4 spin-polarized fermions with Coulomb and harmonic forces in 2D

In the 2D continuum (ħ = 1), 4 spin-polarized fermions have H = Σ pᵢ²/2 + Σ (−1/rᵢⱼ + rᵢⱼ²/10), with 6 pairs. Bound the lowest energy E at zero total momentum.

Final and intermediate bounds are rounded outwards (lower ones down, upper ones up), with their coefficients rounded in the safe direction. Gaps come from the printed numbers.

1. Hall and Post's identity. At zero total momentum Σ pᵢ² = Σ (pᵢ − pⱼ)²/4, so H is 1/2 of a sum over pairs of h = −∇² − 2/r + r²/5. All 6 pairs are odd in r.

2. A Coulomb envelope. Positive powers of r are convex in 1/r, so they lie above their tangents, and −∇² − g/r ≥ −g²/(2ℓ + 1)² at angular momentum ℓ.
Touching at r = 1.4, h ≥ −∇² + 1.176 − 3.0976/r ≥ 1.176 − 3.0976²/9 ≥ 0.109 for odd pairs.
So E ≥ 3·0.109 ≥ 0.32.

3. Local energies. If φu > 0 and Q = r(h − ε)(φu)/φ ≥ 0, then h ≥ ε at that angular momentum, by Barta's inequality. The polynomial u is the series solution of Q = 0, cut off and rounded down.
Odd pairs are lowest at ℓ = 1.
ε = 0.35, φ = r·exp(−0.94r − 0.11r²): Q = −ru″ − (3 − 1.88r − 0.44r²)u′ + (0.82 − 0.3536r − 0.4136r² + 0.1516r³)u.
Then u = 1 + 0.27r gives Q ≥ 0.01 + 0.375r − 0.391r² + 0.0399r³ + 0.0409r⁴ ≥ r(r − 1.5)²(0.162 + 0.0409r), term by term.
ε = 0.436, φ = r·exp(−0.94r − 0.17r²): Q = −ru″ − (3 − 1.88r − 0.68r²)u′ + (0.82 + 0.0404r − 0.6392r² + 0.0844r³)u.
Then u = 1 + 0.273r + 0.0971r² gives Q ≥ 0.001 + 0.0007r + 0.002187r² + 0.04587r³ − 0.03903r⁴ + 0.008195r⁵ ≥ r²(r − 2.4)²(0.000306 + 0.008195r), term by term.
The first polynomial gives E ≥ 3·0.35 = 1.05, and the last E ≥ 3·0.436 ≥ 1.30.

4. A trial state. Fill the unit oscillator's orbitals, labelled by right and left circular quanta: (0,0) (1,0) (0,1) (1,1) for all spins parallel. The pair distribution follows from the form factors ⟨a|e^(ik·r)|b⟩, quoted without e^(−x/2), where x = k²/2. Each mode contributes the Laguerre polynomial Lₙ(y) on the diagonal, and the squared modulus (m!/n!)y^(n−m)[Lₘ^(n−m)(y)]² between m < n quanta, with y = x/2. The squared form factors between different orbitals are x/2 for (0,0)(1,0), (0,0)(0,1); x²/4 for (0,0)(1,1), (1,0)(0,1); x/2 − x²/2 + x³/8 for (1,0)(1,1), (0,1)(1,1).
The diagonal form factors sum to 4 − 2x + x²/4, whose square is 16 − 16x + 6x² − x³ + x⁴/16.
Exchange removes the sum of all squared moduli, 4 + x² + x⁴/16.
Halving the rest, Σ⟨e^(ik·rᵢⱼ)⟩ = (6 − 8x + 5x²/2 − x³/2)e^(−x). By Fourier transformation, xʲe^(−x) adds to ⟨rˢ⟩ the Gaussian's value times (−s/2)(1 − s/2)…(j − 1 − s/2).
In Σ⟨1/rᵢⱼ⟩ the powers of x count as 1, 1/2, 3/4, 15/8 times √(π/2), which gives (6 − 4 + 15/8 − 15/16)·√(π/2) ≥ 3.6816.
In Σ⟨rᵢⱼ²⟩ the powers of x count as 1, −1, 0, 0 times 2, which gives (6 + 8)·2 = 28.
No particle can lose a quantum, so the centre of mass is in its ground state, and the relative motion has the oscillator energy 4 + 3 = 7, half of it kinetic.

5. The upper bound. Stretching that state by t gives ⟨H⟩ ≤ 7/(2t²) − 3.6816/t + 2.8t². At t = 0.9, E ≤ 2.50.

Result: 1.30 ≤ E ≤ 2.50. Relative to the trial state's kinetic energy, (7/2)/0.9² ≈ 4.32, the gaps are 50.5% (Coulomb envelope), 33.6% (first polynomial) and 27.8% (last polynomial). The pair's numerical solution, which guided each ε, would give 1.34 (uncertified).

Second case. 4 spin-polarized fermions have H = Σ pᵢ²/2 + Σ (−1/rᵢⱼ + rᵢⱼ²/2), with 6 pairs.

1. Hall and Post's identity. At zero total momentum Σ pᵢ² = Σ (pᵢ − pⱼ)²/4, so H is 1/2 of a sum over pairs of h = −∇² − 2/r + r². All 6 pairs are odd in r.

2. A Coulomb envelope.
Touching at r = 1, h ≥ −∇² + 3 − 4/r ≥ 3 − 4²/9 ≥ 1.222 for odd pairs.
So E ≥ 3·1.222 ≥ 3.66.

3. Local energies.
Odd pairs are lowest at ℓ = 1.
ε = 1.96, φ = r·exp(−0.7r − 0.4r²): Q = −ru″ − (3 − 1.4r − 1.6r²)u′ + (0.1 + 0.75r − 1.12r² + 0.36r³)u.
Then u = 1 + 0.0333r gives Q ≥ 0.0001 + 0.7999r − 1.042r² + 0.3227r³ + 0.01198r⁴ ≥ r(r − 1.491)²(0.35842 + 0.01198r), term by term.
ε = 2.01, φ = r·exp(−1.2r − 0.4r²): Q = −ru″ − (3 − 2.4r − 1.6r²)u′ + (1.6 − 0.25r − 1.92r² + 0.36r³)u.
Then u = 1 + 0.533r + 0.235r² gives Q ≥ 0.001 + 0.002r + 0.3035r² + 0.02989r³ − 0.2594r⁴ + 0.0846r⁵ ≥ r²(r − 1.985)²(0.076462 + 0.0846r), term by term.
ε = 2.067, φ = r·exp(−1.2r − 0.4r²): Q = −ru″ − (3 − 2.4r − 1.6r²)u′ + (1.6 − 0.307r − 1.92r² + 0.36r³)u.
Then u = 1 + 0.5333r + 0.2282r² + 0.01533r³ gives Q ≥ 0.0001 + 0.0006r + 0.0000869r² + 0.13115r³ − 0.17728r⁴ + 0.052718r⁵ + 0.0055188r⁶ ≥ r³(r − 1.382)²(0.067971 + 0.0055188r), term by term.
The first polynomial gives E ≥ 3·1.96 = 5.88, and the last E ≥ 3·2.067 ≥ 6.20.

4. A trial state. As in the last case.

5. The upper bound. Stretching that state by t gives ⟨H⟩ ≤ 7/(2t²) − 3.6816/t + 14t². At t = 0.64, E ≤ 8.53.

Result: 6.20 ≤ E ≤ 8.53. Relative to the trial state's kinetic energy, (7/2)/0.64² ≈ 8.54, the gaps are 57.0% (Coulomb envelope), 31.0% (first polynomial) and 27.3% (last polynomial). The pair's numerical solution would give 6.24 (uncertified).